The ground-state spin of Fe₈ as a sulfide-bridged doubly bridged double cubane

Sites 1, 2, 7, 8 are Fe³⁺ (s = 5/2); sites 3, 4, 5, 6 are Fe²⁺ (s = 2). H = Σ J Sᵢ·Sⱼ over 14 bonds (model values, cm⁻¹):
J = 250 on 1–2, 7–8
J = 200 on 1–3, 1–4, 2–3, 2–4, 5–7, 5–8, 6–7, 6–8
J = 100 on 3–6, 4–5
J = 50 on 3–4, 5–6
Without diagonalizing, which total spin from 0 to 18 has the least energy E(S)? M is the total Sᶻ.

Bounds are rounded outwards (lower ones down, upper ones up). Differences and the percentage come from the printed bounds.

Lieb–Mattis fails on the loop 1–2–3–1, with its 3 antiferromagnetic bonds. A best collinear state turns 3, 4, 7, 8 down and frustrates 1–2, 3–4, 5–6, 7–8, for an energy −12325 + 2×3525 = −5275 and |M| = 0.

S(A) sums the spins on the sites A, and a ⊗ b → c gives the sizes of two spins and of their sum. In a coupled state Sᵢ acts as gᵢS(A) (projection theorem), with g = 1 at first. Joining A to B adds the energy K times the product S(A)·S(B), where K = Σ J gᵢgⱼ over the bonds between them:
  Align S(3,4) to 4: g = 1/2, inner bonds 50×4 = 200.
  Align S(5,6) to 4: g = 1/2, inner bonds 50×4 = 200.
  S₇ with S₈, 5/2 ⊗ 5/2 → 3: product (12 − 8.75 − 8.75)/2 = −2.75, K = 250, energy −687.5; g scales by 1/2 and 1/2.
  S(5,6) with S(7,8), 4 ⊗ 3 → 1: product (2 − 20 − 12)/2 = −15, K = 4×200×(1/2)×(1/2) = 200, energy −3000; g scales by (20 − 15)/2 = 5/2 and −3/2.
  S₁ with S₂, 5/2 ⊗ 5/2 → 3: product (12 − 8.75 − 8.75)/2 = −2.75, K = 250, energy −687.5; g scales by 1/2 and 1/2.
  S(1,2) with S(5,6,7,8), 3 ⊗ 1 → 4: product (20 − 12 − 2)/2 = 3, K = 0, energy 0; g scales by (12 + 3)/20 = 3/4 and 1/4.
  S(1,2,5,6,7,8) with S(3,4), 4 ⊗ 4 → 0: product (0 − 20 − 20)/2 = −20, K = 4×200×(3/8)×(1/2) + 2×100×(5/16)×(1/2) = 181.25, energy −3625.
So min E ≤ 2×200 − 2×687.5 − 3000 − 3625 = −7600, with S = 0. A matrix-product state certifies E(0) ≤ −7709.8. Any sector with a lower bound above that is out.

Split H − 500M into solvable pieces, whose minima add up to a lower bound. M′ is a piece's own M:
  −100 S₃·S₄ is least at 2 ⊗ 2 → 4: 100×(−4) = −400; likewise S₅·S₆
  100 S₃·S₆ − 100M′ is least at 2 ⊗ 2 → 0: 100×(−6) − 100×0 = −600; likewise S₄·S₅
  25 S(1,2,3)² − 100M′ is least at spin 1: 25×2 − 100×1 = −50; likewise S(1,2,4)², S(5,7,8)² and S(6,7,8)²
  75 S(1,2,3,4)² − 300M′ is least at spin 1: 75×2 − 300×1 = −150; likewise S(5,6,7,8)²
Bonds in several pieces get their full J: 150 + 2×50 = 250 on 1–2; 150 + 50 = 200 on 1–3; 150 − 100 = 50 on 3–4 (and bonds equivalent by symmetry). The pieces' fields total 300 + 2×100 = 500 on every site. Subtract the squares' s(s+1) terms, 6775. The sum is −2×400 − 2×600 − 4×50 − 2×150 − 6775 = −9275, so at M = S, E(S) ≥ −9275 + 500S. That reaches −7709.8 at S ≈ 3.13, and excludes S ≥ 4.

A moment bound minimizes ⟨H⟩ requiring only ⟨O†O⟩ ≥ 0 for spin polynomials O of a given degree (at degree 3, scalars and vectors on connected sites), and that S² acts as S(S+1) in the moments used. Optimality adds two facts about a sector's lowest state: ⟨[H, Sᵢ·Sⱼ×Sₖ]⟩ = 0, and ⟨[O, [H, O]]⟩ ≥ 0 for O = Σ c Sᵢ·Sⱼ. Certified bounds on E(S) (costs are for S = 0), with a dash where one wasn't run:
S | multiplets | degree 1 (7 moments, <0.1 s) ≥ | degree 2 (67, <0.1 s) ≥ | + optimality (67, 0.1 s) ≥ | + degree 3 (278, 0.8 s) ≥ | trial ≤
0 | 1650 | −8815.1 | −7737.7 | −7734.6 | −7712.9 | −7709.8
1 | 4735 | −8701.4 | −7625.6 | −7622.1 | −7593.4 | −7588.0
2 | 7221 | −8474.1 | −7393.0 | – | – | –
3 | 8844 | −8133.2 | −7040.0 | – | – | –
The spins not listed are already excluded.

Degree 1 removes none; degree 2 removes S = 1, 2 and 3. E(0) is enclosed to 3.1 cm⁻¹ (0.040% of 7709.8). So the ground state has S = 0, as the collinear state suggests. The lowest level of another spin lies between −7593.4 + 7709.8 = 116.4 and −7588 + 7712.9 = 124.9 cm⁻¹ higher.

Uncertified, symmetrized ⟨Sᵢ·Sⱼ⟩ at S = 0 in the last relaxation (trial state in brackets), for one bond of each symmetry class: −2.40 (−2.75) on 1–2, −3.81 (−3.69) on 1–3, 3.91 (3.91) on 3–4, −4.04 (−4.09) on 3–6.